Two-sided Dirac bounds for a muon bound to an exponential Er nucleus

In the continuum in three dimensions (ħ = c = 1, unit mass), the radial Dirac equations are G′ + κG/r = (1 + E − V)F and F′ − κF/r = (1 − E + V)G, with V = −0.496[1/r − (1/r + 0.64)e^(−1.28r)]. This models a fixed nucleus with Z = 68, with rounded parameters and no other forces, and mc² is taken as 105.7 MeV. Bound the lowest level above −1 for κ = −3 (3d5/2), κ = 2 (3d3/2) and κ = −4 (4f7/2). Errors are relative to the binding energy 1 − E.

Bounds are rounded outwards (lower ones down, upper ones up). Errors come from the printed numbers.

Eliminating F shows that Q = ∫[(G′ + κG/r)²/(1 + E − V) + (1 − E + V)G²] dr vanishes on an eigenfunction. Its denominator is positive for E > −1, as V ≤ 0. Completing the square with any guess y(r) for −F/G gives Q ≥ ∫(1 + y²)(L − E)G² dr, where L = V + (1 − y² + y′ − 2κy/r)/(1 + y²). So E ≥ inf L. Since Q falls as E rises, any G with Q < 0 at a trial energy under 1 puts a level below it (Talman's minimax). Averages are taken in G². From a simple start, and with coefficients from convex optimization, each step adds the term that does best and can be rounded and proved in interval arithmetic, with near ties going to the shorter formula. A few of the others, picked by rank, are compared with it, using unrounded and uncertified optima. The tables give L at a few radii, the lower bound's error, and the time to round and prove it. Errors are measured from the middle of a validated node count's interval.

Take κ = −3 (3d5/2). As V ≥ −0.496/r, E ≥ √(1 − (0.496/3)²) ≥ 0.9862377 (0.056%).
1. With y = 0.08324, y′ + 6y/r = 0.49944/r and L ≥ 0.9862375, tightest at r = ∞.
2. Adding e^(−0.5r) removes 18% of the error. That gain would be 76% as large with r e^(−0.5r) and under 1% with 1/(50 + r). With y = 0.0832 − 0.02e^(−0.5r), y′ + 6y/r = 0.4992/r + 0.01(r − 12)e^(−0.5r)/r and L ≥ 0.9862389, tightest at r ≈ 17.
3. Adding r e^(−0.2r) removes 35% of the error. That gain would be 85% as large with r/√(1 + r²) and 55% with 1/(5 + r). With y = 0.083219 − 0.013e^(−0.5r) − 0.000037r e^(−0.2r), y′ + 6y/r = 0.499314/r + 0.0065(r − 12)e^(−0.5r)/r + 0.0000074(r − 35)e^(−0.2r) and L ≥ 0.9862412, tightest at r ≈ 18.
4. Adding r e^(−r) removes 54% of the error. That gain would be 81% as large with e^(−r) and under 1% with r/(5 + r). With y = 0.083208 − 0.0165e^(−0.5r) − 0.000079r e^(−0.2r) − 0.027r e^(−r), y′ + 6y/r = 0.499248/r + 0.00825(r − 12)e^(−0.5r)/r + 0.0000158(r − 35)e^(−0.2r) + 0.027(r − 7)e^(−r) and L ≥ 0.9862435, tightest at r ≈ 13 and 33.
A node count gives 0.986245427 < E < 0.986245428.
step | L(7) | L(13) | L(20) | L(29) | L(40) | error | time
1 | 0.9862879 | 0.9862378 | 0.9862377 | 0.9862377 | 0.9862376 | 0.058% | 10 ms
2 | 0.9862578 | 0.9862441 | 0.9862396 | 0.9862427 | 0.9862449 | 0.047% | 80 ms
3 | 0.9862420 | 0.9862425 | 0.9862412 | 0.9862413 | 0.9862416 | 0.031% | 0.2 s
4 | 0.9862595 | 0.9862436 | 0.9862445 | 0.9862437 | 0.9862438 | 0.014% | 0.3 s
G = r³ e^(−0.17r) has ⟨V⟩ ≈ −0.028098571 and ⟨0.17²/(1.9862491 − V)⟩ ≈ 0.014347622, whose sum is below −0.0137509, so E ≤ 0.9862491 (0.027%). G = r^2.98 e^(−0.166r) has ⟨V⟩ ≈ −0.0276219687 and ⟨(0.02/r + 0.166)²/(1.9862456 − V)⟩ ≈ 0.0138675413, whose sum is below −0.0137544, so E ≤ 0.9862456 (0.0013%). The Schrödinger equation gives about 0.9863392, rest mass included, which these bounds exclude even without the node count.

Take κ = 2 (3d3/2).
1. With y = −2.17/r + 0.07, y′ − 4y/r = 10.85/r² − 0.28/r and L ≥ 0.98519, tightest at r ≈ 16.
2. Adding 1/(2 + r) removes 99% of the error. That gain would be about as large with r/(1 + r). With y = −2.047/r + 0.08381 − 0.4655/(2 + r), y′ − 4y/r = 10.235/r² − 0.33524/r + 0.4655(8 + 5r)/(r(2 + r)²) and L ≥ 0.9860491, tightest at r ≈ 18 and ∞.
3. Adding r e^(−0.5r) removes 69% of the error. That gain would be 91% as large with r/√(400 + r²). With y = −2.07/r + 0.08379 − 0.43998/(2 + r) + 0.00207r e^(−0.5r), y′ − 4y/r = 10.35/r² − 0.33516/r + 0.43998(8 + 5r)/(r(2 + r)²) − 0.001035(6 + r)e^(−0.5r) and L ≥ 0.9860541, tightest at r ≈ 8.7 and 22.
A node count gives 0.986056369 < E < 0.986056371.
step | L(7) | L(13) | L(20) | L(29) | L(40) | error | time
1 | 0.99181 | 0.98550 | 0.98535 | 0.98610 | 0.98689 | 6.2% | 50 ms
2 | 0.9860716 | 0.9860551 | 0.9860500 | 0.9860557 | 0.9860599 | 0.052% | 0.3 s
3 | 0.9860545 | 0.9860551 | 0.9860542 | 0.9860552 | 0.9860574 | 0.016% | 0.3 s
G = r³ e^(−0.17r) has ⟨V⟩ ≈ −0.028098571 and ⟨(5/r − 0.17)²/(1.9860589 − V)⟩ ≈ 0.014157449, whose sum is below −0.0139411, so E ≤ 0.9860589 (0.018%). G = r^2.92 e^(−0.166r) has ⟨V⟩ ≈ −0.0281880643 and ⟨(4.92/r − 0.166)²/(1.9860565 − V)⟩ ≈ 0.0142445564, whose sum is below −0.0139435, so E ≤ 0.9860565 (0.00093%).

Take κ = −4 (4f7/2). As V ≥ −0.496/r, E ≥ √(1 − (0.496/4)²) ≥ 0.992282217 (0.00048%).
1. With y = 0.0622402, y′ + 8y/r = 0.4979216/r and L ≥ 0.992282212, tightest at r = ∞.
A node count gives 0.9922822538 < E < 0.9922822539.
step | L(10) | L(24) | L(35) | L(48) | L(70) | error | time
1 | 0.992283243 | 0.992282220 | 0.992282217 | 0.992282216 | 0.992282215 | 0.00054% | 10 ms
G = r⁴ e^(−0.12r) has ⟨V⟩ ≈ −0.01487997 and ⟨0.12²/(1.992295 − V)⟩ ≈ 0.00717432, whose sum is below −0.007705, so E ≤ 0.992295 (0.17%). G = r^3.97 e^(−0.124r) has ⟨V⟩ ≈ −0.015492155447 and ⟨(0.03/r + 0.124)²/(1.99228226 − V)⟩ ≈ 0.007774409753, whose sum is below −0.00771774, so E ≤ 0.99228226 (0.000080%).

Without the node counts, the best bounds above put E(2) − E(−3) between −0.02025 and −0.01976 MeV, which fixes the sign of this spin–orbit splitting, and E(−4) − E(2) between 0.65805 and 0.65832 MeV.